Anticommutation bounds for the Γ model on a 10-site fragment of the square lattice

With Pauli matrices X, Y, Z on 10 sites, H is the sum of
−YᵢZⱼ − ZᵢYⱼ on i–j = 2–3, 4–7, 5–8, 6–9
−XᵢZⱼ − ZᵢXⱼ on i–j = 1–2, 3–4, 6–7
−XᵢYⱼ − YᵢXⱼ on i–j = 3–6, 4–5, 7–8, 9–10
Bound its lowest eigenvalue E₀.

Bounds, including those on the stars' eigenvalues, are rounded outwards (lower ones down, upper ones up). Percentages come from the printed bounds.

The 22 terms alone give E₀ ≥ −22×1 = −22. If strings P anticommute in pairs, (Σ cP)² = Σ c². Split H into such groups, and add up their minima:
  −Y₂Z₃ − X₁Z₂ ≥ −√2
  −Z₂Y₃ − Z₃X₄ − X₃Y₆ ≥ −√3
  −Y₄Z₇ − X₃Z₄ − X₄Y₅ ≥ −√3
  −Z₄Y₇ − X₆Z₇ − X₇Y₈ ≥ −√3
  −Y₅Z₈ − Y₄X₅ ≥ −√2
  −Z₅Y₈ − Y₇X₈ ≥ −√2
  −Y₆Z₉ − Z₆X₇ − Y₃X₆ ≥ −√3
  −Z₆Y₉ − X₉Y₁₀ ≥ −√2
  −Z₁X₂ ≥ −1
  −Y₉X₁₀ ≥ −1
So E₀ ≥ −4×√2 − 4×√3 − 2×1 ≥ −14.586.

Halving some terms between two groups does better:
  −0.5Y₂Z₃ − X₁Z₂ ≥ −√1.25
  −0.5Y₂Z₃ − 0.5X₃Z₄ − 0.5Y₃X₆ ≥ −√0.75
  −0.5Z₂Y₃ − Z₁X₂ ≥ −√1.25
  −0.5Z₂Y₃ − 0.5Z₃X₄ − 0.5X₃Y₆ ≥ −√0.75
  −0.5Y₄Z₇ − 0.5X₃Z₄ − 0.5X₄Y₅ ≥ −√0.75
  −0.5Y₄Z₇ − 0.5Z₆X₇ − 0.5Y₇X₈ ≥ −√0.75
  −0.5Z₄Y₇ − 0.5Z₃X₄ − 0.5Y₄X₅ ≥ −√0.75
  −0.5Z₄Y₇ − 0.5X₆Z₇ − 0.5X₇Y₈ ≥ −√0.75
  −0.5Y₅Z₈ − 0.5X₇Y₈ ≥ −√0.5
  −0.5Y₅Z₈ − 0.5Y₇X₈ ≥ −√0.5
  −0.5Z₅Y₈ − 0.5X₄Y₅ ≥ −√0.5
  −0.5Z₅Y₈ − 0.5Y₄X₅ ≥ −√0.5
  −0.5Y₆Z₉ − 0.5Z₆X₇ − 0.5Y₃X₆ ≥ −√0.75
  −0.5Y₆Z₉ − Y₉X₁₀ ≥ −√1.25
  −0.5Z₆Y₉ − 0.5X₆Z₇ − 0.5X₃Y₆ ≥ −√0.75
  −0.5Z₆Y₉ − X₉Y₁₀ ≥ −√1.25
So E₀ ≥ −4×√1.25 − 8×√0.75 − 4×√0.5 ≥ −14.229.

Or split H into stars, each with half of each of one site's bonds. Their lowest eigenvalues are at least −1 for {1,10}, −1.367 for {2,5,8,9} and −1.708 for {3,4,6,7}, so E₀ ≥ −14.3.

From above, take a stabilizer state with Y₅Z₈ = Z₅Y₈ = X₁Z₂ = Z₁X₂ = X₃Z₄ = Z₃X₄ = X₆Z₇ = Z₆X₇ = X₉Y₁₀ = Y₉X₁₀ = +1. The other 12 terms average 0, as each anticommutes with one of these (Y₂Z₃ with X₁Z₂, Z₂Y₃ with Z₁X₂, Y₄Z₇ with X₃Z₄, Z₄Y₇ with Z₃X₄, Y₆Z₉ with X₆Z₇, Z₆Y₉ with X₆Z₇, X₃Y₆ with Z₃X₄, Y₃X₆ with X₃Z₄, …). So E₀ ≤ −10×1 = −10.

Diagonalization certifies −12.72019 ≤ E₀ ≤ −12.72018. Relative to that upper bound, the groups are 12% off, the stars 12% and the stabilizer state 21%. A moment bound minimizes ⟨H⟩ requiring only ⟨O†O⟩ ≥ 0, for O in the span of 1 and:
  the 30 single Paulis (405 moments after symmetry): no gain over −22
  the 22 terms, knowing only which anticommute (Lovász): E₀ ≥ −14.178, 11% off
  the terms, with their true products (205 moments): E₀ ≥ −14.178, 11% off
  + all strings on a site or bond (3402 moments, 10 s): E₀ ≥ −13.020, 2.4% off

Uncertified means of each type of term:
term | Lovász | last relaxation | a ground state
YZ | 0.583 | 0.488 | 0.476
ZY | 0.583 | 0.542 | 0.524
XZ | 0.670 | 0.687 | 0.689
ZX | 0.670 | 0.673 | 0.671
XY | 0.687 | 0.607 | 0.586
YX | 0.687 | 0.598 | 0.575